A one-dimensional cluster A₃B₂ with contact forces

The real line holds three bosons A of mass 9 and two bosons B of mass 5. H = Σpᵢ²/2mᵢ + Σgᵢⱼδ(xᵢ − xⱼ) over ten pairs (ħ = 1), where g(AA) = −2, g(AB) = −1 and g(BB) = −1. Is A₃B₂ stable, and where is the bottom E of its spectrum?

Decimal bounds, including those on the margin of stability, are rounded outwards (lower ones down, upper ones up). Percentages come from the printed bounds.

A pair of reduced mass μ has the cusp exp(−κ|x|), with κ = −μg: κ(AA) = 2 × 9/2 = 9, κ(AB) = 1 × 45/14 = 45/14 and κ(BB) = 1 × 5/2 = 5/2. So A₂ is bound at −½ × 9 × 2 = −9, AB is bound at −½ × 45/14 × 1 = −45/28 and B₂ is bound at −½ × 5/2 × 1 = −5/4.

Hall–Post: the internal kinetic energy is the sum of the pairs' relative ones with weights (mᵢ + mⱼ)/37, and each weight divides that pair's energy. That gives E ≥ −3 × 9/(18/37) − 6 × (45/28)/(14/37) − (5/4)/(10/37) = −33559/392 ≥ −85.6097.

Barta: E is at least the least Hψ/ψ of any positive ψ. The product ψ of the ten cusps cancels every δ, and decays in each gap at the rate a = Σκ of the pairs spanning it. With vᵢ = −∂ᵢ ln ψ/mᵢ, the six orderings up to reflection have
ordering | a | v | Hψ/ψ = −Σ½mv² | probability
AAABB | 171/7, 216/7, 135/7, 85/7 | −19/7, −5/7, 9/7, 10/7, 17/7 | −3249/98 − 225/98 − 729/98 − 250/49 − 1445/98 = −3074/49 | 0.2912
AABAB | 171/7, 216/7, 211/7, 85/7 | −19/7, −5/7, 1/7, 2, 17/7 | −3249/98 − 225/98 − 5/98 − 18 − 1445/98 = −3344/49 | 0.1863
AABBA | 171/7, 216/7, 211/7, 171/7 | −19/7, −5/7, 1/7, 8/7, 19/7 | −3249/98 − 225/98 − 5/98 − 160/49 − 3249/98 = −3524/49 | 0.0926
ABAAB | 171/7, 211/7, 211/7, 85/7 | −19/7, −8/7, 0, 2, 17/7 | −3249/98 − 160/49 − 18 − 1445/98 = −3389/49 | 0.1907
ABABA | 171/7, 211/7, 211/7, 171/7 | −19/7, −8/7, 0, 8/7, 19/7 | −3249/98 − 160/49 − 160/49 − 3249/98 = −3569/49 | 0.0474
BAAAB | 85/7, 211/7, 211/7, 85/7 | −17/7, −2, 0, 2, 17/7 | −1445/98 − 18 − 18 − 1445/98 = −3209/49 | 0.1918
The least value, in ABABA, proves E ≥ −3569/49 ≥ −72.8368. The probabilities go as 1/Πa, halved for ABABA and BAAAB with no separate mirror image, and averaging with their unrounded values gives E ≤ −66.8449.

The v need not be a gradient. Squaring ∂ᵢ + mᵢvᵢ proves E ≥ −max Σ½mv² whenever the separation speeds of two neighbours, before and after their exchange, add up to at least −2g: 4 for AA, 2 for AB and 2 for BB. The optimum rounds to this, with v reversed and negated in mirror images.
ordering | v | Σ½mv²
AAABB | −2.77, −0.77, 1.23, 1.58, 2.58 | 66.88615
AABAB | −2.71, −0.71, 0.23, 1.88, 2.51 | 67.1042
AABBA | −2.66, −0.66, 0.19, 1.19, 2.56 | 66.9221
ABAAB | −2.63, −1.12, −0.06, 1.94, 2.5 | 66.83945
ABABA | −2.59, −1.15, 0, 1.15, 2.59 | 66.9854
BAAAB | −2.49, −2, 0, 2, 2.49 | 67.0005
In AAABB, for instance, AA has 2 × 2 = 4, AB has 0.35 + 1.65 = 2 with AABAB and BB has 2 × 1 = 2. Hence E ≥ −67.1042.

For an upper bound, let the rate in a gap depend freely on the two groups that it separates: a = 24.3 for A–A₂B₂, 12.5 for B–A₃B, 31 for A₂–AB₂, 30 for AB–A₂B and 20.3 for B₂–A₃.
ordering | probability | v | Σ½mv² | contacts Σga
AAABB | 0.2791 | −2.7, −67/90, 107/90, 1.56, 2.5 | 63.37 | −48.6 − 62 − 20.3 − 12.5 = −143.4
AABAB | 0.1888 | −2.7, −67/90, 0.2, 35/18, 2.5 | 68.04 | −48.6 − 31 − 30 − 12.5 = −122.1
AABBA | 0.0971 | −2.7, −67/90, 0.2, 1.14, 2.7 | 71.45 | −48.6 − 31 − 30 − 24.3 = −133.9
ABAAB | 0.1951 | −2.7, −1.14, 0, 35/18, 2.5 | 68.69 | −24.3 − 30 − 60 − 12.5 = −126.8
ABABA | 0.0502 | −2.7, −1.14, 0, 1.14, 2.7 | 72.11 | −24.3 − 30 − 30 − 24.3 = −108.6
BAAAB | 0.1897 | −2.5, −35/18, 0, 35/18, 2.5 | 65.28 | −12.5 − 60 − 60 − 12.5 = −145
The unrounded entries give E ≤ −66.8978, and sums of 3, 8 and 24 such functions, with identical particles told apart and then symmetrized, give −66.9076, −66.9171 and −66.9196 (2.9 s).

Against E ≤ −66.9196, relative gaps are 28% for Hall–Post, 8.8% for Barta and 0.043% for the unrounded v, whose bound is −66.9486 (9 ms). Uncertified, the optimum's multipliers (and the trial state) give probability 0.268 (0.275) to AAABB, 0.198 (0.196) to ABAAB and 0.189 (0.190) to BAAAB, the trial state's three likeliest orderings, while ⟨δ⟩ is 13.24 (13.22) for AA, 8.00 (8.02) for AB and 6.45 (6.44) for BB.

The same bound on the fragments gives thresholds of at least −48.5105 for B + A₃B, −149/4 for B₂ + A₃, at least −24.8773 for A + A₂B₂, at least −16.3858 for AB + A₂B and at least −14.9518 for A₂ + AB₂. So A₃B₂ is stable, by at least 18.4091, or about 28% of |E|.